A lower bound worked in full for the silylmethyl radical (H₃SiCH₂) with Si–C at 3.7 Å, (3e, 3o)

The model geometry is Cs, with these bond lengths in Å: Si–C 1.85; C–H1, C–H2 1.09; Si–H3 1.50; Si–H4, Si–H5 1.49. Angles: H3–Si–C 112°, H4–Si–C 110°, H1–C–Si 123°. Dihedrals: H3–Si–C–H1 −89°, H4–Si–C–H1 31°, H5–Si–C–H1 151°. From there Si–C is set to 3.7 Å, the pieces moving rigidly. H is the Coulomb Hamiltonian of 3 electrons in the 3 natural orbitals of a ²A′ CASSCF/cc-pVDZ solution, with 11 inner orbitals (8 a′, 3 a″) kept full.

Orbitals (Cs labels; main atomic weights):
1 (a′): σ(Si–C); C 2p 39%, Si 3p 38%
2 (a′): C 2p
3 (a′): σ*(Si–C); Si 3p 39%, C 2p 35%

With E_pq = Σ_σ a†_pσ a_qσ, and leaving out the constant energy of the nuclei and inner orbitals, H = Σ h_pq E_pq + ½ Σ (pq|rs)(E_pq E_rs − δ_qr E_ps). The integrals below, rounded to whole millihartrees (mEh), define this finite model, whose lower bounds say nothing about the continuum. Those not related to them by permutation symmetry are zero.
h₁₁ = −977, h₂₂ = −1039, h₃₃ = −900, h₁₂ = 3, h₁₃ = 228, h₂₃ = −2
(11|11) = 357, (22|22) = 556, (33|33) = 362, (11|22) = 340, (11|33) = 356, (22|33) = 339
(12|12) = 24, (13|13) = 161, (23|23) = 24
(11|13) = −54, (12|22) = −2, (12|23) = −24, (13|22) = −171, (13|33) = −46, (22|23) = 1

Enclose its lowest doublet energy E by a trial state and a certificate short enough to check.

Energy bounds are rounded outwards (lower ones down, upper ones up), and floors on eigenvalues and the certificate's constant are rounded down. Gaps come from the printed energies.

The determinant Φ with occupations |210⟩ has E₀ = 2h₁₁ + h₂₂ + (11|11) + 2(11|22) − (12|12) = −1980. These orthogonal functions have its spin:
E₃₁²Φ/2, with coupling to Φ (13|13) = 161, lies −2h₁₁ + 2h₃₃ − (11|11) + (33|33) − 2(11|22) + 2(22|33) + (12|12) − (23|23) = 157 above it
E₂₁E₃₂Φ, with squared norm 2 and coupling to Φ −h₁₃ − (11|13) + 2(12|23) − (13|22) = −51
On Φ and these, H − E₀ has the lower triangle [0; 161, 157; −51, 13, 61]. The coefficients 1, −0.61, 0.21 give E ≤ −1980 − 160.0608/1.4603 ≤ −2089.60. Full CI, which is numerically exact, gives E ≤ −2100.549, so the correlation energy E₀ − E is 120.549 mEh.

On 3 electrons, H is a sum over pairs of K = (h + h′)/2 + v, where h and h′ act on the pair's two electrons and v is their repulsion. A doublet has on average 1.5 singlet and 1.5 triplet pairs. Each costs at least K's lowest eigenvalue for its spin (the D condition). The normalized pair 11 has 2×(−977)/2 + 357 = −620.0, and 12 has (−977 − 1039)/2 + 340 ± 24. Here are K's blocks, as rounded lower triangles, each with a floor on its eigenvalues that was proved by exact elimination.
Singlet 11, 12, 13, 22, 23, 33: [−620.0; 2.1, −644.0; 84.9, −1.0, −421.5; 24.0, −0.7, −33.9, −483.0; 0, −81.0, 1.5, 0, −606.5; 161.0, 0, 96.2, 24.0, −1.4, −538.0] ≥ −745.6
Triplet 12, 13, 23: [−692.0; −1.0, −743.5; 33.0, 1.5, −654.5] ≥ −743.6
So E ≥ −1.5×745.6 − 1.5×743.6 = −2233.8, a gap of 111% of the correlation energy.

Holes give the Q condition. The full shell has the Fock elements F₁₁ = −977 + 357 + 2×340 − 24 + 2×356 − 161 = 587, F₂₂ = −1039 + 556 + 2×340 − 24 + 2×339 − 24 = 827, F₃₃ = −900 + 362 + 2×356 − 161 + 2×339 − 24 = 667, F₁₂ = 1, F₁₃ = −190 and F₂₃ = −1, and the energy tr(h + F) = −835. Its 3 holes have −F for h and the same repulsion, and form 1.5 singlet and 1.5 triplet pairs.
Singlet 11, 12, 13, 22, 23, 33: [−230.0; −0.7, −343.0; 58.0, 0.5, −110.0; 24.0, −3.5, −33.9, −271.0; 0, −100.0, −0.5, 2.1, −384.0; 161.0, 0, 69.3, 24.0, 0.7, −305.0] ≥ −465.6
Triplet 12, 13, 23: [−391.0; 0.5, −432.0; 52.0, −0.5, −432.0] ≥ −467.5
So E ≥ −835 − 1.5×465.6 − 1.5×467.5 ≥ −2234.7, a gap of 111%.

Subtracting squares first does better. Let γ_pq = ⟨E_pq⟩ and Γ_pq,rs = Σ_στ ⟨a†_pσ a†_qτ a_sτ a_rσ⟩ = Γ_qp,sr = Γ_rs,pq in a real state, so that ⟨H⟩ = Σ h_pq γ_pq + ½ Σ (pr|qs) Γ_pq,rs. ‖B‖² is ⟨B†B⟩ summed over any spin components, and P†_pq = a†_p↑a†_q↓ + a†_q↑a†_p↓ (one term if p = q).
s₁ = ‖P†₁₁ + 0.67P†₁₃ + 0.65P†₃₃‖² = 2.3203 − 1.4489γ₁₁ − 0.8714γ₃₃ − 2.211γ₁₃ + 0.5Γ₁₁,₁₁ + 0.4489Γ₁₃,₁₃ + 0.4489Γ₁₃,₃₁ + 0.21125Γ₃₃,₃₃ + 1.34Γ₁₁,₁₃ + 0.65Γ₁₁,₃₃ + 0.871Γ₁₃,₃₃
s₂ = ‖P†₁₃ − 0.46P†₁₁ − 0.31P†₃₃‖² = 2.3077 − 1.2116γ₁₁ − 1.0961γ₃₃ + 1.54γ₁₃ + 0.1058Γ₁₁,₁₁ + Γ₁₃,₁₃ + Γ₁₃,₃₁ + 0.04805Γ₃₃,₃₃ − 0.92Γ₁₁,₁₃ + 0.1426Γ₁₁,₃₃ − 0.62Γ₁₃,₃₃
s₃ = ‖P†₁₂ − 0.66P†₂₃ − 0.18P†₃₃‖² = 2.9036 − γ₁₁ − 1.4356γ₂₂ − 0.468γ₃₃ + 1.32γ₁₃ − 0.2376γ₂₃ + Γ₁₂,₁₂ + Γ₁₂,₂₁ + 0.4356Γ₂₃,₂₃ + 0.4356Γ₂₃,₃₂ + 0.0162Γ₃₃,₃₃ − 1.32Γ₁₂,₂₃ − 1.32Γ₁₂,₃₂ − 0.36Γ₁₂,₃₃ + 0.2376Γ₂₃,₃₃

In ⟨H⟩ − 100.8s₁ − 42s₂ − 19.6s₃, these coefficients change:
constant: −2.3203×100.8 − 2.3077×42 − 2.9036×19.6 ≥ −387.73
γ₁₁: −977 + 1.4489×100.8 + 1.2116×42 + 19.6 ≈ −760.46
γ₂₂: −1039 + 1.4356×19.6 ≈ −1010.86
γ₃₃: −900 + 0.8714×100.8 + 1.0961×42 + 0.468×19.6 ≈ −756.95
γ₁₃: 456 + 2.211×100.8 − 1.54×42 − 1.32×19.6 ≈ 588.32
γ₂₃: −4 + 0.2376×19.6 ≈ 0.66
Γ₁₁,₁₁: 178.5 − 0.5×100.8 − 0.1058×42 ≈ 123.66
Γ₁₂,₁₂: 340 − 19.6 = 320.4
Γ₁₂,₂₁: 24 − 19.6 = 4.4
Γ₁₃,₁₃: 356 − 0.4489×100.8 − 42 ≈ 268.75
Γ₁₃,₃₁: 161 − 0.4489×100.8 − 42 ≈ 73.75
Γ₂₃,₂₃: 339 − 0.4356×19.6 ≈ 330.46
Γ₂₃,₃₂: 24 − 0.4356×19.6 ≈ 15.46
Γ₃₃,₃₃: 181 − 0.21125×100.8 − 0.04805×42 − 0.0162×19.6 ≈ 157.37
Γ₁₁,₁₃: −108 − 1.34×100.8 + 0.92×42 ≈ −204.43
Γ₁₁,₃₃: 161 − 0.65×100.8 − 0.1426×42 ≈ 89.49
Γ₁₂,₂₃: −48 + 1.32×19.6 ≈ −22.13
Γ₁₂,₃₂: −342 + 1.32×19.6 ≈ −316.13
Γ₁₂,₃₃: 0.36×19.6 ≈ 7.06
Γ₁₃,₃₃: −92 − 0.871×100.8 + 0.62×42 ≈ −153.76
Γ₂₃,₃₃: −0.2376×19.6 ≈ −4.66
Sharing each, unrounded, among its equal moments gives new integrals, and a new K.
Singlet 11, 12, 13, 22, 23, 33: [−513.15; 2.12, −560.86; 63.45, 0.16, −416.21; 24.00, −0.71, −33.94, −454.86; 0, −22.05, 1.50, 1.65, −537.98; 89.49, 4.99, 99.28, 24.00, −3.06, −442.21] ≥ −574.38
Triplet 12, 13, 23: [−569.66; 0.16, −563.71; −0.08, 1.50, −568.91] ≥ −569.71
So E ≥ −387.73 − 1.5×574.38 − 1.5×569.71 ≥ −2103.87, a gap of 2.8%, and with the short trial state −2103.87 ≤ E ≤ −2089.60.

What each square buys, with the weights optimized afresh each time:
square | E ≥ with those up to it | E ≥ with all but it
s₁ | −2141.4 | −2198.2
s₂ | −2111.3 | −2141.4
s₃ | −2103.9 | −2111.3

A semidefinite program over all squares of aa, a†a† and a†a (DQG) certifies −2102.379 (a gap of 1.5%, in 0.03 s). Adding T1 and T2′, the sums of two squares of cubic operators whose three-electron terms cancel, gives −2100.550 (exact but for rounding).